24 free fermions in a floor plan of eight rectangles

· · · A ·
· · · B ·
· · · C D
E F G H ·

The lettered columns are 1, 3, 2, 2 and 2 wide, and the rows, from the top, 2, 2, 1 and 2 high. Spinless fermions fill the lowest 24 levels λₙ of the continuum −∇² in their union, which has hard walls. Bound each level and the total energy. Do these levels obey Pólya's conjecture?

Bounds are rounded outwards (lower ones down, upper ones up), and the levels' ratios to Pólya's bound are rounded down. Gaps and percentages come from the printed bounds.

With area 28, the Li–Yau bound on the sum is 2π×24²/28 ≥ 129.2. Cutting the region into rectangles, and freeing each side that isn't entirely wall, lowers every level. A rectangle's levels are π² times the sum of (half-waves/length)² along x and y:

piece | size | hard on | levels/π²
AB | 2×4 | left, right, top | (1/2)² + (1/8)² = 17/64; (1/2)² + (3/8)² = 25/64; (1/2)² + (5/8)² = 41/64; (1/2)² + (7/8)² = 65/64; 1 + (1/8)² = 65/64; 1 + (3/8)² = 73/64; too high: 1 + (5/8)² = 89/64
C | 2×1 | left | (1/4)² + 0 = 1/16; (3/4)² + 0 = 9/16; (1/4)² + 1 = 17/16; too high: (3/4)² + 1 = 25/16
D | 2×1 | right, bottom, top | (1/4)² + 1 = 17/16; too high: (3/4)² + 1 = 25/16
EFG | 6×2 | left, bottom, top | (1/12)² + (1/2)² = 37/144; (1/4)² + (1/2)² = 5/16; (5/12)² + (1/2)² = 61/144; (7/12)² + (1/2)² = 85/144; (3/4)² + (1/2)² = 13/16; (1/12)² + 1 = 145/144; (1/4)² + 1 = 17/16; (11/12)² + (1/2)² = 157/144; (5/12)² + 1 = 169/144; (7/12)² + 1 = 193/144; too high: (13/12)² + (1/2)² = 205/144
H | 2×2 | right, bottom | (1/4)² + (1/4)² = 1/8; (1/4)² + (3/4)² = 5/8; (3/4)² + (1/4)² = 5/8; (3/4)² + (3/4)² = 9/8; too high: (1/4)² + (5/4)² = 13/8

Hard partitions raise every level:

piece | size | levels/π²
ABC | 2×5 | (1/2)² + (1/5)² = 29/100; (1/2)² + (2/5)² = 41/100; (1/2)² + (3/5)² = 61/100; (1/2)² + (4/5)² = 89/100; 1 + (1/5)² = 26/25; 1 + (2/5)² = 29/25; (1/2)² + 1 = 5/4; 1 + (3/5)² = 34/25; too high: 1 + (4/5)² = 41/25
D | 2×1 | (1/2)² + 1 = 5/4; too high: 1 + 1 = 2
EFGH | 8×2 | (1/8)² + (1/2)² = 17/64; (1/4)² + (1/2)² = 5/16; (3/8)² + (1/2)² = 25/64; (1/2)² + (1/2)² = 1/2; (5/8)² + (1/2)² = 41/64; (3/4)² + (1/2)² = 13/16; (1/8)² + 1 = 65/64; (7/8)² + (1/2)² = 65/64; (1/4)² + 1 = 17/16; (3/8)² + 1 = 73/64; (1/2)² + 1 = 5/4; 1 + (1/2)² = 5/4; (5/8)² + 1 = 89/64; (9/8)² + (1/2)² = 97/64; (3/4)² + 1 = 25/16; too high: (7/8)² + 1 = 113/64

Crouzeix–Raviart levels μₙ on triangles of diameter at most h give 1/λₙ ≤ 1/μₙ + (0.1893h)² (Liu). This proves λ₂₇ ≥ 16.2, which lets the Lehmann–Goerisch method turn 26 piecewise polynomial Ritz functions into lower bounds. Level by level, there are four lower bounds and two upper ones:

n | ≥ cut | ≥ enclosing 10×7 box | ≥ Liu | ≥ Lehmann | ≤ Ritz | ≤ partitioned
1 | 0.61 | 0.30 | 2.21 | 2.22933 | 2.22935 | 2.63
2 | 1.23 | 0.59 | 2.68 | 2.69007 | 2.69008 | 2.87
3 | 2.53 | 0.90 | 2.91 | 2.92408 | 2.92409 | 3.09
4 | 2.62 | 1.08 | 3.39 | 3.41079 | 3.41080 | 3.86
5 | 3.08 | 1.20 | 3.87 | 3.89774 | 3.89775 | 4.05
6 | 3.85 | 1.69 | 4.62 | 4.65086 | 4.65087 | 4.94
7 | 4.18 | 1.78 | 5.30 | 5.33849 | 5.33850 | 6.03
8 | 5.55 | 1.91 | 6.18 | 6.22978 | 6.22979 | 6.33
9 | 5.82 | 2.20 | 7.21 | 7.27742 | 7.27744 | 8.02
10 | 6.16 | 2.38 | 7.81 | 7.89089 | 7.89092 | 8.79
11 | 6.16 | 2.66 | 8.51 | 8.65108 | 8.65117 | 10.03
12 | 6.32 | 2.70 | 9.44 | 9.54250 | 9.54254 | 10.03
13 | 8.01 | 3.27 | 9.85 | 9.96353 | 9.96357 | 10.27
14 | 9.93 | 3.32 | 10.01 | 10.11571 | 10.11577 | 10.49
15 | 10.02 | 3.39 | 10.37 | 10.47822 | 10.47829 | 11.26
16 | 10.02 | 3.61 | 10.64 | 10.75474 | 10.75483 | 11.45
17 | 10.48 | 3.75 | 11.41 | 11.55560 | 11.55572 | 12.34
18 | 10.48 | 4.11 | 11.58 | 11.72332 | 11.72339 | 12.34
19 | 10.48 | 4.28 | 11.89 | 12.03316 | 12.03325 | 12.34
20 | 10.76 | 4.35 | 12.18 | 12.33690 | 12.33704 | 12.34
21 | 11.10 | 4.80 | 12.51 | 12.68105 | 12.68117 | 13.43
22 | 11.25 | 5.03 | 13.13 | 13.31609 | 13.31647 | 13.73
23 | 11.58 | 5.13 | 14.09 | 14.31374 | 14.31425 | 14.96
24 | 13.22 | 5.36 | 14.68 | 14.89783 | 14.89880 | 15.43

Below, bracketing sums the cut and partitioned columns, and the finer Liu row and the last row sum theirs. The other rows are separate runs. Rows with a polynomial degree use Lehmann–Goerisch and Ritz, on meshes that are plain or graded towards the re-entrant corners. Liu's totals are compared with the last upper bound.

method | size | total ≥ | total ≤ | gap/upper | time
bracketing | 5 and 3 pieces | 175 | 222 | 21% | –
Liu, h = 0.56 | 600 edges | 178.2 | – | 15% | 0.1 s
Liu, h = 0.14 | 10032 edges | 206.4 | – | 1.2% | 2.8 s
degree 2 | 177 functions | no bound, as Ritz value 26 is 16.53 | 217.1 | – | 10 ms
degree 3 | 424 functions | 205.5 | 209.7 | 2.0% | 40 ms
degree 3, graded | 766 functions | 206.9 | 209.4 | 1.2% | 70 ms
degree 5, graded | 3176 functions | 208.9029 | 208.9059 | 0.0014% | 0.3 s

Pólya's λₙ ≥ 4πn/28 holds for all 24: in order, the levels are at least 4.96, 2.99, 2.17, 1.89, 1.73, 1.72, 1.69, 1.73, 1.80, 1.75, 1.75, 1.77, 1.70, 1.60, 1.55, 1.49, 1.51, 1.45, 1.41, 1.37, 1.34, 1.34, 1.38, 1.38 times as high. Summed, it would give 134.6, or 64% of the last upper bound.